Forces and potentials from energy bounds for ¹Σ⁺ and ³Σ⁺ in two electrons on charges 2 and 3/2 at R = 2.5 bohr

Two electrons move in the continuum around fixed point charges: X(1) and X(2) are a distance R apart, where R = 2.5. In atomic units Ĥ = h₁ + h₂ + 1/r₁₂, with h = −∇²/2 − 2/r_X(1) − (3/2)/r_X(2). Energies omit the Coulomb energy among the centres, 3/2.5 = 1.2. The point group is C∞v, of whose rotations about the z axis only multiples of 45° are used to sort the states. In each of the sectors ¹Σ⁺ (totally symmetric) and ³Σ⁺, the levels are E₀ ≤ E₁ ≤ …, with each multiplet counted once. What does an enclosure of E₀ prove about the exact state?

Bounds are rounded outwards (lower ones and ρ down, upper ones up), and the factor 2λ + 2c − s is rounded up. Relative widths come from the printed numbers.

Certified lower bounds on the levels of h include −2.6152 (1σ), −1.9067 (2σ), −0.9012 (3σ) and −0.8892 (4σ). Their sums bound the levels of Ĥ, as the repulsion is positive. Bazley's projection, 1/r₁₂ ≥ (Q r₁₂ Q)⁻¹ with Q spanned by the pairs of 37 orbitals, restores part of it:

sector | some low configurations without repulsion | Bazley's E₀ ≥ | Bazley's E₁ ≥
¹Σ⁺ | (1σ)² −5.2304, 1σ 2σ −4.5219, (2σ)² −3.8134 | −4.3001 | −3.9748
³Σ⁺ | 1σ 2σ −4.5219, 1σ 3σ −3.5164, 1σ 4σ −3.5044 | −4.1118 | −3.1488

A normalized ψ of K correlated Gaussians has λ = ⟨Ĥ⟩ and r = (Ĥ − λ)ψ. Even with half its kinetic energy, h is certified to stay above −5. So with T the electrons' kinetic energy and any s > 0, Ĥ + c ≥ (T + s)/2 for c = 10 + s/2. Given ρ ≤ E₁ and μ ≥ ⟨r|(Ĥ + c)⁻¹|r⟩, the weighted Temple inequality bounds λ − E₀ by ε = μ(ρ + c)/(ρ − λ). Where Bazley's bound on E₀ is closer, ε is the distance to that. The part χ of ψ orthogonal to the exact state lies above ρ and has ⟨χ|Ĥ − E₀|χ⟩ ≤ ε, so ‖χ‖² ≤ b = ε/(ρ − λ) and ⟨χ|T|χ⟩ ≤ τ = 2ε + (2λ + 2c − s)b. By hydrogen's inequality ⟨χ|1/r|χ⟩ ≤ ‖χ‖‖∇χ‖, its 1/r₁₂ is at most √(bτ), and its Σ1/r over both electrons twice that. For an operator A ≥ 0, √⟨A⟩ obeys the triangle inequality, so the exact mean lies between the two values (√⟨ψ|A|ψ⟩ ± √⟨χ|A|χ⟩)², once the larger is divided by 1 − b. Each step is rounded outwards, with μ covering the rounding of λ, and each ± has one more unit in its last digit for the rounding of the root before it.

¹Σ⁺ has ρ = −3.975, s = 2 and c = 11. Some smaller bases give:

K | λ | μ | ε | b | τ | √(T in ψ) ± √τ | exact T
64 | −4.26336 | 0.000148 | 0.00361 | 0.0126 | 0.152 | 1.679 ± 0.391 | [1.6, 4.4]
128 | −4.263420 | 1.08×10⁻⁵ | 0.000264 | 0.000916 | 0.0111 | 1.679 ± 0.107 | [2.47, 3.20]

At K = 256 (39 s), λ = −4.2634239 and μ = 1.35×10⁻⁶. Rounding up, ε = 0.0000329, b = 0.0000329/0.2884239 = 0.000115, τ = 2·0.0000329 + 11.48·0.000115 = 0.00139 and √(bτ) = 0.000400.

A | mean in ψ | its root ± √(bound in χ) | exact mean | relative width
T | 2.81847 | 1.6788 ± 0.0374 | [2.69, 2.95] | 9.2%
1/r₁₂ | 0.66376 | 0.8147 ± 0.0201 | [0.631, 0.697] | 9.9%
Σ1/r_X(1) | 2.81373 | 1.6774 ± 0.0284 | [2.71, 2.92] | 7.5%
Σ1/r_X(2) | 1.41213 | 1.1883 ± 0.0284 | [1.34, 1.49] | 11%

³Σ⁺ has ρ = −3.149, s = 2 and c = 11. Some smaller bases give:

K | λ | μ | ε | b | τ | √(T in ψ) ± √τ | exact T
32 | −4.10767 | 0.000642 | 0.00413 | 0.00431 | 0.0591 | 1.801 ± 0.245 | [2.4, 4.3]
64 | −4.107905 | 5.78×10⁻⁵ | 0.000474 | 0.000495 | 0.00679 | 1.8005 ± 0.0826 | [2.95, 3.55]
128 | −4.1079267 | 4.16×10⁻⁶ | 0.0000341 | 3.56×10⁻⁵ | 0.000488 | 1.8005 ± 0.0222 | [3.16, 3.33]

At K = 256 (43 s), λ = −4.10792793 and μ = 6.86×10⁻⁷. Rounding up, ε = 0.00000562, b = 0.00000562/0.95892793 = 5.87×10⁻⁶, τ = 2·0.00000562 + 11.79·5.87×10⁻⁶ = 8.05×10⁻⁵ and √(bτ) = 2.18×10⁻⁵.

A | mean in ψ | its root ± √(bound in χ) | exact mean | relative width
T | 3.241807 | 1.80050 ± 0.00899 | [3.209, 3.275] | 2.0%
1/r₁₂ | 0.401704 | 0.63380 ± 0.00468 | [0.395, 0.408] | 3.2%
Σ1/r_X(1) | 2.426349 | 1.55767 ± 0.00662 | [2.405, 2.448] | 1.8%
Σ1/r_X(2) | 1.932493 | 1.39014 ± 0.00662 | [1.914, 1.951] | 1.9%

The total energy E is E₀ ∈ [λ − ε, λ] plus the centres' own 1.2. The virial theorem gives the force on a uniform stretch, −R dE/dR = E + ⟨T⟩:

state | E | E + ⟨T⟩ | dE/dR | the frame tends to
¹Σ⁺ | [−3.0635, −3.0634] | [−0.3735, −0.1134] | [0.04, 0.15] | shrink
³Σ⁺ | [−2.9080, −2.9079] | [0.3010, 0.3671] | [−0.147, −0.120] | expand

The exact means are ordered as follows.
T: ¹Σ⁺ < ³Σ⁺
1/r₁₂: ³Σ⁺ < ¹Σ⁺
Σ1/r_X(1): ³Σ⁺ < ¹Σ⁺
Σ1/r_X(2): ¹Σ⁺ < ³Σ⁺